The transverse-field Ising model on a polyhedron of 2 triangles and 5 quadrilaterals, at Γ = 1.5

With Pauli matrices on 8 sites, H = C − Γ Σ Xᵢ and C = Σ J ZᵢZⱼ over 13 bonds:
J = 1 on 1–2, 1–4, 1–6, 2–3, 2–7, 3–4, 3–8, 4–5, 5–6, 5–8, 6–7, 6–8, 7–8
Bound the lowest energy E₀.

Bounds are rounded outwards (lower ones down, upper ones up), and the values g(b) are rounded down before they are summed. Errors come from the printed bounds.

C is least, −11, in 2 configurations, such as {1,3,5,7} down, which frustrates 6–8. So −11 − 8×1.5 = −23 ≤ E₀ ≤ −12, the energy with every X = 1. Give each site half of its bonds' energy, of size at most ½Σ|J|. Xᵢ anticommutes with that, so E₀ ≥ −6×√(1.5² + 1.5²) − 2×√(1.5² + 2²) ≥ −17.728.

No off-diagonal element is positive, so E₀ ≥ min Hψ/ψ over configurations, for any ψ > 0 (Barta). Take ψ = r^(C/2) with r = 0.76. If flipping site i raises C by 2bᵢ, then Hψ/ψ = Σ g(bᵢ) with g(b) = −b/2 − 1.5×0.76ᵇ, which is at least −2.501 at b = 4, −2.159 at 3, −1.867 at 2, −1.64 at 1, −1.5 at 0, −1.474 at −1, −1.597 at −2, −1.918 at −3, −2.497 at −4. The worst configuration at each value of C:
C | configurations | down spins of the worst | Hψ/ψ
−11 | 2 | {1,3,5,7} | 6g(3) + 2g(2) ≥ −16.688
−7 | 4 | {2,4,6} | g(4) + 3g(3) + 3g(1) + g(−2) ≥ −15.495
−5 | 28 | {1,3,5} | 4g(3) + g(1) + 2g(0) + g(−3) ≥ −15.194
−3 | 42 | {3,5,6} | g(3) + 2g(2) + 2g(1) + 3g(−1) ≥ −13.595
−1 | 52 | {2,6} | g(4) + g(3) + 2g(1) + 2g(−1) + g(−2) + g(−3) ≥ −14.403
1 | 60 | {2,4} | 2g(3) + 2g(1) + 2g(−1) + 2g(−4) ≥ −15.54
3 | 36 | {1,2,4} | 3g(1) + 3g(−1) + g(−2) + g(−4) ≥ −13.436
5 | 18 | {6} | g(4) + 3g(−1) + g(−2) + 3g(−3) ≥ −14.274
7 | 12 | {2} | g(3) + 3g(−1) + 2g(−3) + 2g(−4) ≥ −15.411
13 | 2 | {} | 6g(−3) + 2g(−4) ≥ −16.502
So Barta's bound is E₀ ≥ −16.688.

The eigenvector certifies −14.67163 ≤ E₀ ≤ −14.67162. It has mean X ≈ 0.67, and weight ≈ 0.39 on the 2 minima of C. Optimized Barta and Rayleigh bounds, with sizes counted after symmetry, and errors from that upper end relative to the 2.67162 that it gains below −12:
  log ψ ∝ C (1 parameter): −16.659 (74%) and −14.389 (11%)
  a weight per bond (5 parameters): −16.064 (52%) and −14.462 (7.8%)
  + ZᵢZⱼ at distance 2 (11 parameters): −15.078 (15%) and −14.640 (1.2%)
  + all ZᵢZⱼ (12 parameters): −14.977 (11%) and −14.650 (0.81%)
  + any function of each bᵢ (17 parameters): −14.811 (5.2%) and −14.6624 (0.35%)
Minimizing ⟨H⟩ subject only to ⟨O†O⟩ ≥ 0 needs no enumeration. It gives −15.024 (13%; 40 moments) with O spanned by 1 and single Paulis, −15.024 (13%; 77 moments) with bond ZZ too and −14.709 (1.4%; 407 moments, 0.3 s) with all bond strings.

The two simple lower bounds at other fields, each retuned, with wC shared out among the sites and the rest bounded by C's minimum:
Γ | w | anticommutation ≥ | r | Barta ≥ | E₀ ≤
0.25 | 0.25 | −12.08 | 0.473 | −11.28 | −11.09
1 | 1 | −15.29 | 0.692 | −13.95 | −12.54
3 | 1 | −27.34 | 0.857 | −26.74 | −25.09
10 | 1 | −81.07 | 0.952 | −80.90 | −80.31